Barta bounds for the 6gφ level of OB¹²⁺ at R = 0.8

An electron in ℝ³ has H = −½Δ − 8/r_A − 5/r_B in atomic units, with A and B fixed 0.8 apart. With ξ = (r_A+r_B)/0.8 and η = (r_B−r_A)/0.8, 6gφ is ρ³e^(3iφ)f(ξ)g(η), in cylindrical ρ and φ, where f has one node and g has one node. We enclose its energy E without any integral.

Bounds are rounded outwards (lower ones down, upper ones up). Gaps come from the printed bounds.

For E = −(25/8)p², 2r_Ar_B(H−E) acts on fg as the sum of
X = −(ξ²−1)∂² − 8ξ∂ + p²(ξ²−1) − 10.4ξ and Y = −(1−η²)∂² + 8η∂ + p²(1−η²) − 2.4η.
X's second eigenvalue α and Y's second β grow with p and cancel at 6gφ, so α + β ≥ 0 at some p proves E ≥ −(25/8)p². Barta's inequality, applied between the nodes, keeps them within the ranges of Xf/f and Yg/g for trial functions with the right numbers of nodes. These ratios have poles unless Xf and Yg vanish at the nodes.

From below, take p = 0.865, t = (ξ−1)/(ξ+1) in [0,1), and f = (ξ+1)^(2.02) e^(−0.865ξ)h(t). Then Xf/f has the term (1.73×6.02 − 10.4)ξ ≥ 0.0146, and the rest is −11.5746 − 10.1404t − [t(1−t)²h″ + (4 − 1.42t − 6.04t²)h′]/h. Put h = (t−0.71)exp(∫v dt) with v ≈ 0.4435, which makes Xf vanish at 0.71. That makes the rest
−7.7148 − 2.5231t + 2.1851t² − 0.1967t³,
whose turning and end values are −7.7148 at t = 0, −8.4863 at 0.63 and −8.2494 at 1. Adding the ξ term's 0.0146, α ≥ −8.472.
Put g = (η−0.06)exp(∫v dη) with v = ℓ + (η−0.06)(0.06), where ℓ ≈ 0.2409 has the least degree that makes Yg vanish at 0.06. Then Yg/g = 0.7482 − 2.4η − 0.7482η² − (1−η²)(0.1163 + 0.0285η + 0.0036η²) + 8η(0.2373 + 0.06η) − (−7.9089 − 0.4817η − 0.12η²), the last bracket coming from differentiating the factor (η−0.06). That is
8.5408 − 0.0486η − 0.0355η² + 0.0285η³ + 0.0036η⁴,
whose turning and end values are 8.5290 at η = −1, 8.5531 at −0.45 and 8.4888 at 1. So β ≥ 8.488, α + β ≥ 0.016, and E ≥ −(25/8)(0.865)² ≥ −2.339. Here and below, coefficients are shown rounded, but each step and value uses the exact ones.

From above, take p = 0.85, and f = (ξ+1)^(2.11) e^(−0.85ξ)h(t). Then Xf/f has the term (1.7×6.11 − 10.4)ξ ≤ −0.013, and the rest is −12.027 − 10.782t − [t(1−t)²h″ + (4 − 1.18t − 6.22t²)h′]/h. Put h = (t−0.719)exp(∫v dt) with v ≈ 0.563, which makes Xf vanish at 0.719. That makes the rest
−8.715 − 2.773t + 3.009t² − 0.317t³,
whose turning and end values are −8.715 at t = 0, −9.389 at 0.50 and −8.796 at 1. Adding the ξ term's −0.013, α ≤ −8.72.
Put g = (η−0.06)exp(∫v dη) with v = ℓ + (η−0.06)(0.06), where ℓ ≈ 0.241 has the least degree that makes Yg vanish at 0.06. Then Yg/g = 0.723 − 2.4η − 0.723η² − (1−η²)(0.116 + 0.028η + 0.004η²) + 8η(0.237 + 0.06η) − (−7.909 − 0.482η − 0.12η²)
= 8.515 − 0.049η − 0.01η² + 0.028η³ + 0.004η⁴,
whose turning and end values are 8.529 at η = −1, 8.535 at −0.68, 8.486 at 0.82 and 8.489 at 1. So β ≤ 8.54, α + β ≤ −0.18, and E ≤ −(25/8)(0.85)² ≤ −2.257.

At p = 0.865, α's floor −8.472 becomes −11.45 with the node 0.71 at 0.7 and −11.46 with the node 0.71 at 0.72. At p = 0.865, β's floor 8.488 becomes 6.47 with the node 0.06 at 0.01, 6.57 with the node 0.06 at 0.11 and 8.02 without the coefficient 0.06. Without (ξ+1)^(2.02), Xf/f would fall like −3.48ξ and give no bound.

Tuning p, the nodes and the polynomials in the two exponents, of the listed degrees in t and η, gives these bounds on E. It starts from a fit to the finite-difference results below. The slack is how far the floors lie under α and β at the true p.
degrees | lower | upper | gap/(−E) | slack under α, β | time
1, 1 | −2.38 | −2.26 | 5.2% | 0.04, 0.5 | 70 ms
1, 2 | −2.329 | −2.283 | 2.0% | 0.04, 0.006 | 70 ms
2, 3 | −2.3254 | −2.3236 | 0.077% | 0.005, 8×10⁻⁵ | 90 ms
2, 4 | −2.3254 | −2.3236 | 0.077% | 0.005, 1×10⁻⁵ | 0.1 s
3, 5 | −2.32492 | −2.32473 | 0.0082% | 0.0002, <10⁻⁶ | 0.1 s
4, 7 | −2.3248995 | −2.3248917 | 0.00034% | 4×10⁻⁵, <10⁻⁶ | 0.1 s
5, 9 | −2.32489659 | −2.32489562 | 4.2×10⁻⁵% | 1×10⁻⁶, <10⁻⁶ | 0.2 s

Finite differences, uncertified, give E ≈ −2.32490 and α = −β ≈ −8.528, with f vanishing at t ≈ 0.711 and g vanishing at η ≈ 0.061.